³¹Na in the d5/2–s1/2–d3/2 shell model with a Gaussian force

³¹Na is modelled as three protons outside an inert ²⁸O core, in the finite basis of the orbits 0d5/2, 1s1/2 and 0d3/2 at ε = 0, 3.5 and 6 MeV. They interact only through the force v exp(−r₁₂²/(0.8 b)²), for oscillator orbitals of length b, with v = −32 MeV in spin singlets and 16 MeV in triplets. Bound the ground-state energy E, the lowest of 37 levels.

Bounds are rounded outwards (lower ones down, upper ones up). Gaps come from the printed numbers, and each set of other percentages is rounded to sum to 100%, counting any unlisted rest.

Diagonal elements of the interaction V, in MeV:
d5/2–d5/2, J = 0, 2, 4: −1.64, −0.29, −0.10
d5/2–s1/2, J = 2, 3: −0.70, 0.34
d5/2–d3/2, J = 1…4: 0.58, 0.07, 0.25, −1.15
s1/2–s1/2, J = 0: −1.65
s1/2–d3/2, J = 1, 2: 0.34, −0.35
d3/2–d3/2, J = 0, 2: −0.90, −0.14
Between J = 0 pairs in d5/2, s1/2, d3/2, V ≈ [−1.64, −0.61, −1.81; −0.61, −1.65, −0.49; −1.81, −0.49, −0.90].

Average over all determinants of (d5/2)³. Pair counts times means of the unrounded V are 3·(−0.268) for d5/2–d5/2. With Σε = 0, this centroid gives E ≤ −0.80.

H is the sum over 3 pairs of V + (ε₁ + ε₂)/2, whose lowest eigenvalues are at least −2.218 (J = 0), −0.699 (J = 2), −0.325 (J = 4) and 1.016 (J = 2). So E ≥ 3·(−2.218) ≥ −6.66. By Sasaki's bound one pair state holds at most (3 − 1)/2 = one pair, so filling the multiplets gives E ≥ 1·(−2.218) + 2·(−0.699) ≥ −3.62.

Minimizing ⟨H⟩ over two-body density matrices that obey necessary conditions gives a lower bound. Coupled to good angular momentum, the matrix has 30 entries. D, Q and G require ⟨O†O⟩ ≥ 0 for O = aa, a†a† and a†a, and T1 and T2 require ⟨O†O + OO†⟩ ≥ 0 for a†a†a† and a†a†a, in blocks labelled by the rank of O. Where a row's optimum clearly violates a block not yet imposed, one is named.
conditions | blocks, largest size | E ≥ | gap | violated eigenvalue | time
D | 5, 5 | −6.66 | 141% | G(1): −0.45 | 20 ms
DQ | 10, 5 | −6.66 | 141% | G(1): −0.45 | 20 ms
DG | 11, 8 | −2.80 | 29% | T1(3/2): −0.10 | 50 ms
DQG | 16, 8 | −2.80 | 29% | T1(3/2): −0.10 | 60 ms
+T1 | 22, 10 | −2.35 | 16% | T2(7/2): −0.016 | 70 ms
+T2 | 29, 32 | −2.18 | 11% | – | 0.2 s
From above, Hartree–Fock (90 ms) gives −1.16 and diagonalization (37 states, 4 ms) gives −1.80. So −2.18 ≤ E ≤ −1.80 MeV, with the lower bound from the +T2 row, whose own certificate isn't printed. Gaps to that upper bound are shares of 3.45 MeV, the depth of V's lowest eigenvalue.

In the trial state, the DQG certificate's squares make up its gap of 1.00 MeV (G 98%, D 2%). Of its 6 G blocks, these matter most. Listed, from unrounded values, are the lowest eigenvalue at the DQ optimum, the MeV lost if the block is dropped, its squares' value in the trial state, and the main transitions in its leading square.
block | eigenvalue | loss | value | transitions
(1) | −0.45 | 0.55 | 0.57 | 40% d3/2→d5/2, 15% d3/2→d3/2, 15% s1/2→d3/2
(3) | −0.45 | 0.31 | 0.38 | 37% d5/2→d5/2, 34% d3/2→d3/2, 15% s1/2→d5/2
(2) | −0.10 | 0.0065 | 0.02 | 49% d3/2→d5/2, 22% s1/2→d5/2, 14% s1/2→d3/2

The orbits' occupations (uncertified), and the number of pairs in the fullest J = 0 state, with I the total spin:
optimum | d5/2 | s1/2 | d3/2 | pairs | ⟨I²⟩
DQ | 2.73 | 0.09 | 0.18 | 3.00 | −24.6
DQG | 2.92 | 0.02 | 0.06 | 1.26 | 0.03
+T1 | 2.73 | 0.14 | 0.13 | 1.09 | 2.0
+T2 | 2.75 | 0.13 | 0.12 | 1.04 | 3.2
Hartree–Fock | 2.98 | 0.01 | 0.01 | 0.33 | 8.8
diagonalization | 2.95 | 0.02 | 0.04 | 0.66 | 8.8

With ⟨H⟩ ≤ −1.8 added, the last rung proves that the lowest state has, on average, 2.46 to 2.99 nucleons in d5/2, 0.00 to 0.45 in s1/2 and 0.00 to 0.36 in d3/2.